A one-dimensional complex A₂B with contact forces

The real line holds two bosons A of mass 1 and charge −1 and one particle B of mass 3 and charge 2. H = Σpᵢ²/2mᵢ + Σgᵢⱼδ(xᵢ − xⱼ) over three pairs (ħ = 1), with the charges' products g(AA) = 1 and g(AB) = −2. Is A₂B stable, and where is the bottom E of its spectrum?

Decimal bounds, including those on the margin of stability, are rounded outwards (lower ones down, upper ones up). Percentages come from the printed bounds.

A pair of reduced mass μ has the cusp exp(−κ|x|), with κ = −μg: κ(AA) = −1 × 1/2 = −1/2 and κ(AB) = 2 × 3/4 = 3/2. So AB is bound at −½ × 3/2 × 2 = −3/2.

Hall–Post: the internal kinetic energy is the sum of the pairs' relative ones with weights (mᵢ + mⱼ)/5, and each weight divides that pair's energy. Dropping the AA repulsion leaves E ≥ −2 × (3/2)/(4/5) = −15/4 = −3.7500.

Barta: E is at least the least Hψ/ψ of any positive ψ. The product ψ of the three cusps cancels every δ, and decays in each gap at the rate a = Σκ of the pairs spanning it. With vᵢ = −∂ᵢ ln ψ/mᵢ, the two orderings up to reflection have
ordering | a | v | Hψ/ψ = −Σ½mv² | probability
AAB | 1, 3 | −1, −2, 1 | −1/2 − 2 − 3/2 = −4 | 2/5
ABA | 1, 1 | −1, 0, 1 | −1/2 − 1/2 = −1 | 3/5
The least value, in AAB, proves E ≥ −4. The probabilities go as 1/Πa, halved for ABA with no separate mirror image, and averaging gives E ≤ −11/5 = −2.2000.

The v need not be a gradient. Squaring ∂ᵢ + mᵢvᵢ proves E ≥ −max Σ½mv² whenever the separation speeds of two neighbours, before and after their exchange, add up to at least −2g: −2 for AA and 4 for AB. The optimum rounds to this, with v reversed and negated in mirror images.
ordering | v | Σ½mv²
AAB | −0.66, −1.66, 0.77 | 2.48495
ABA | −1.57, 0, 1.57 | 2.4649
In AAB, for instance, AA has 2 × (−1) = −2 and AB has 2.43 + 1.57 = 4 with ABA. Hence E ≥ −2.48495.

For an upper bound, let the rate in a gap depend freely on the two groups that it separates: a = 1.2 for A–AB and 2.8 for B–A₂.
ordering | probability | v | Σ½mv² | contacts Σga
AAB | 0.4615 | −1.2, −1.6, 14/15 | 3.307 | 1.2 − 5.6 = −4.4
ABA | 0.5385 | −1.2, 0, 1.2 | 1.440 | −2.4 − 2.4 = −4.8
The unrounded entries give E ≤ −2.3138, and sums of 3, 8 and 24 such functions, with identical particles told apart and then symmetrized, give −2.3566, −2.3661 and −2.3676 (0.74 s).

Against E ≤ −2.3676, relative gaps are 58% for Hall–Post, 69% for Barta and 4.6% for the unrounded v, whose bound is −2.4765 (7 ms). Dropping the AA repulsion lowers that to −3.049. Uncertified, the optimum's multipliers (and the trial state) give probability 0.577 (0.507) to AAB and 0.423 (0.493) to ABA, while ⟨δ⟩ is 0.38 (0.53) for AA and 1.33 (1.32) for AB.

Thresholds are −3/2 for A + AB and 0 for B + A₂. So A₂B is stable, by at least 0.8676 and at most 0.9765, against A + AB.